A particle in a wavy disc with the harmonics 2 and 3

A hard wall follows (0.8ρ cos t, ρ sin t), with ρ = 1 + 0.1 cos 2t + 0.05 cos 3t. Bound the lowest eigenvalue λ of the continuum −∇² inside.

Bounds, including those on the sums u and v, are rounded outwards (lower ones down, upper ones up). Percentages come from the printed bounds.

The area is 0.805π, so Faber–Krahn gives λ ≥ 7.184. In polar coordinates, these two sums solve −∇²ψ = k²ψ exactly, for k = 2.66 and 2.73:

u = J₀(2.66r) + 0.04 J₁(2.66r) cos θ − 0.04 J₂(2.66r) cos 2θ + 0.3 J₃(2.66r) cos 3θ
v = J₀(2.73r) − 0.01 J₁(2.73r) cos θ − 0.03 J₂(2.73r) cos 2θ + 0.31 J₃(2.73r) cos 3θ

Along the part of the wall that symmetry doesn't repeat, with each term rounded to three decimals and left out if that gives zero:

t | r, θ | u on the wall | v on the wall
0° | 0.920, 0.0° | −0.022 + 0.020 − 0.018 + 0.062 = 0.042 | −0.054 − 0.005 − 0.013 + 0.068 = −0.004
15° | 0.914, 18.5° | −0.014 + 0.019 − 0.014 + 0.035 = 0.026 | −0.046 − 0.005 − 0.011 + 0.038 = −0.024
30° | 0.897, 35.8° | 0.010 + 0.017 − 0.005 − 0.018 = 0.004 | −0.023 − 0.004 − 0.004 − 0.019 = −0.050
45° | 0.874, 51.3° | 0.043 + 0.013 + 0.004 − 0.050 = 0.010 | 0.010 − 0.003 + 0.003 − 0.054 = −0.044
60° | 0.859, 65.2° | 0.064 + 0.009 + 0.011 − 0.051 = 0.033 | 0.032 − 0.002 + 0.008 − 0.056 = −0.018
75° | 0.867, 77.9° | 0.052 + 0.005 + 0.015 − 0.032 = 0.040 | 0.019 − 0.001 + 0.012 − 0.035 = −0.005
90° | 0.900, 90.0° | 0.006 + 0.017 = 0.023 | −0.027 + 0.013 = −0.014
105° | 0.937, 102.1° | −0.045 − 0.004 + 0.016 + 0.038 = 0.005 | −0.077 + 0.001 + 0.012 + 0.042 = −0.022
120° | 0.954, 114.8° | −0.067 − 0.008 + 0.012 + 0.065 = 0.002 | −0.099 + 0.002 + 0.009 + 0.070 = −0.018
135° | 0.938, 128.7° | −0.045 − 0.012 + 0.004 + 0.058 = 0.005 | −0.078 + 0.003 + 0.003 + 0.063 = −0.009
150° | 0.897, 144.2° | 0.010 − 0.017 − 0.005 + 0.018 = 0.006 | −0.023 + 0.004 − 0.004 + 0.019 = −0.004
165° | 0.857, 161.5° | 0.067 − 0.021 − 0.013 − 0.030 = 0.003 | 0.035 + 0.005 − 0.010 − 0.033 = −0.003
180° | 0.840, 180.0° | 0.091 − 0.022 − 0.016 − 0.051 = 0.002 | 0.059 + 0.005 − 0.012 − 0.055 = −0.003

A fine grid with a bound on the second derivative proves u ≥ 0.0011 and v ≤ −0.0030 on the whole wall. As v(0) = 1, a nodal domain of v lies inside, so λ ≤ 2.73² = 7.4529. If u were negative somewhere inside, that nodal domain would have the level 2.66², and so by Faber–Krahn an area of at least 0.8173π. The area 0.805π is too small. So u is positive, and by Barta λ ≥ 2.66² = 7.0756, which falls short of the first bound. Linear programs for the coefficients, which must leave a margin for the gaps in the grid, give:

highest order | lower | upper | gap/upper | time
0 | 6.35 | 8.20 | 23% | 0.2 s
1 | 6.48 | 7.95 | 18% | 0.4 s
2 | 6.53 | 7.91 | 17% | 0.3 s
4 | 7.10 | 7.39 | 3.9% | 0.4 s
7 | 7.224 | 7.269 | 0.62% | 0.6 s
11 | 7.2424 | 7.2501 | 0.11% | 0.9 s
17 | 7.2457 | 7.2468 | 0.015% | 1.4 s

The best lower bound, 7.2457, beats Faber–Krahn by 0.86%.